The best order of 9 unequal ions in a linear harmonic trap

9 classical particles move on the x axis: 5 of kind A (charge q = 1, trap energy 0.5x² − 0.1x), 2 of kind B (charge q = 3, trap energy 1.5x² + 0.3x) and 2 of kind C (charge q = 4, trap energy 2x² − 0.4x). A pair at distance r adds qq′/r. Find the order in the ground state, and enclose its energy E₀.

Bounds, including the cost of other orders, are rounded outwards (lower ones down, upper ones up), and the closest rival's energy down and its slack up. Percentages come from the printed bounds.

In a fixed order each pair energy is convex in x′ − x, so it lies above its tangent at trial positions, a constant force qq′/r². The particles then decouple. With G the net force on one from the others and the linear term, minimizing kx²/2 − Gx, where k = q, gives E ≥ E_trial − Σ (kx − G)²/(2k) for that whole order. Take ABBCCAAAA at −3.62, −2.53, −1.35, −0.13, 1.16, 2.06, 2.62, 3.22, 3.93. For each later particle, a row gives the distance, the pair energy and the force on that particle.
A₁ | 1.09, 2.75229, 2.525 | 2.27, 1.32159, 0.582 | 3.49, 1.14613, 0.328 | 4.78, 0.83682, 0.175 | 5.68, 0.17606, 0.031 | 6.24, 0.16026, 0.026 | 6.84, 0.1462, 0.021 | 7.55, 0.13245, 0.018
B₂ | 1.18, 7.62712, 6.464 | 2.4, 5, 2.083 | 3.69, 3.25203, 0.881 | 4.59, 0.65359, 0.142 | 5.15, 0.58252, 0.113 | 5.75, 0.52174, 0.091 | 6.46, 0.4644, 0.072
B₃ | 1.22, 9.83607, 8.062 | 2.51, 4.78088, 1.905 | 3.41, 0.87977, 0.258 | 3.97, 0.75567, 0.19 | 4.57, 0.65646, 0.144 | 5.28, 0.56818, 0.108
C₄ | 1.29, 12.4031, 9.615 | 2.19, 1.82648, 0.834 | 2.75, 1.45455, 0.529 | 3.35, 1.19403, 0.356 | 4.06, 0.98522, 0.243
C₅ | 0.9, 4.44444, 4.938 | 1.46, 2.73973, 1.877 | 2.06, 1.94175, 0.943 | 2.77, 1.44404, 0.521
A₆ | 0.56, 1.78571, 3.189 | 1.16, 0.86207, 0.743 | 1.87, 0.53476, 0.286
A₇ | 0.6, 1.66667, 2.778 | 1.31, 0.76336, 0.583
A₈ | 0.71, 1.40845, 1.984
particle | G | kx | slack
A₁ | −3.606 | −3.62 | 9.8×10⁻⁵
B₂ | −7.621 | −7.59 | 0.00016
B₃ | −3.921 | −4.05 | 0.0028
C₄ | −0.704 | −0.52 | 0.0042
C₅ | 4.697 | 4.64 | 0.00041
A₆ | 2.085 | 2.06 | 0.00031
A₇ | 2.663 | 2.62 | 0.00092
A₈ | 3.192 | 3.22 | 0.00039
A₉ | 3.915 | 3.93 | 0.00011
The rows' pair energies sum to 6.6718 + 18.1014 + 17.47703 + 17.86338 + 10.56996 + 3.18254 + 2.43003 + 1.40845, and the trap adds 37.67595. The minimum for ABBCCAAAA is therefore in [115.3711, 115.3806].

trial for ABBCCAAAA | lower | upper | gap/E₀
equal spacing 0.9 from −3, matched to the equilibrium | 64 | 124 | 52%
equilibrium rounded to 0.1 | 114.3 | 115.5 | 1.0%
equilibrium rounded to 0.01 | 115.3711 | 115.3806 | 0.0082%
equilibrium rounded to 0.001 | 115.37964 | 115.37987 | 0.00020%

The closest rival, ABBCACAAA, taken at −3.62, −2.54, −1.36, −0.16, 0.71, 1.59, 2.54, 3.16, 3.88, has the unbalanced forces −0.04, 0.041, −0.035, 0.16, −0.018, −0.158, 0.021, 0.026, 0.013, so it can't go below its energy less its slack, 115.493 − 0.009 = 115.484. Certifying all 756 orders at their equilibria, in interval arithmetic, took 1.7 s. The table has the lowest 14 and the highest two.
rank | order | spacings | E, at least
1 | ABBCCAAAA | 1.09, 1.18, 1.21, 1.29, 0.90, 0.56, 0.60, 0.71 | 115.37985
2 | ABBCACAAA | 1.09, 1.18, 1.20, 0.87, 0.88, 0.95, 0.62, 0.72 | 115.492
3 | AABBCCAAA | 0.73, 0.91, 1.12, 1.19, 1.32, 0.97, 0.63, 0.72 | 115.517
4 | ABBACCAAA | 1.08, 1.16, 0.79, 0.86, 1.30, 0.96, 0.62, 0.72 | 115.518
5 | ABABCCAAA | 1.07, 0.85, 0.79, 1.18, 1.31, 0.96, 0.63, 0.72 | 115.638
6 | BBACCAAAA | 1.26, 0.81, 0.87, 1.28, 0.90, 0.56, 0.60, 0.71 | 115.706
7 | BABCCAAAA | 0.92, 0.83, 1.20, 1.29, 0.90, 0.56, 0.60, 0.71 | 115.748
8 | BBCACAAAA | 1.27, 1.23, 0.86, 0.86, 0.89, 0.56, 0.59, 0.71 | 115.784
9 | AABBCACAA | 0.73, 0.91, 1.12, 1.18, 0.88, 0.90, 1.05, 0.75 | 115.824
10 | BBCCAAAAA | 1.27, 1.24, 1.28, 0.86, 0.52, 0.53, 0.58, 0.70 | 115.829
11 | BBACACAAA | 1.25, 0.80, 0.87, 0.86, 0.87, 0.95, 0.62, 0.72 | 115.833
12 | ABBACACAA | 1.08, 1.16, 0.78, 0.85, 0.87, 0.90, 1.05, 0.75 | 115.839
13 | BABCACAAA | 0.91, 0.83, 1.19, 0.86, 0.88, 0.95, 0.62, 0.72 | 115.865
14 | BABACCAAA | 0.91, 0.82, 0.78, 0.86, 1.30, 0.96, 0.62, 0.72 | 115.907
755 | CACAAAABB | 0.96, 0.89, 0.78, 0.45, 0.44, 0.45, 0.71, 1.19 | 124.83
756 | CCAAAAABB | 1.41, 0.79, 0.45, 0.43, 0.43, 0.45, 0.70, 1.19 | 125.51
The first equilibrium's energy is at most 115.37986. So 115.37985 ≤ E₀ ≤ 115.37986, and the ground state is ABBCCAAAA. Any other order costs at least 0.11 more, about 0.095% of E₀.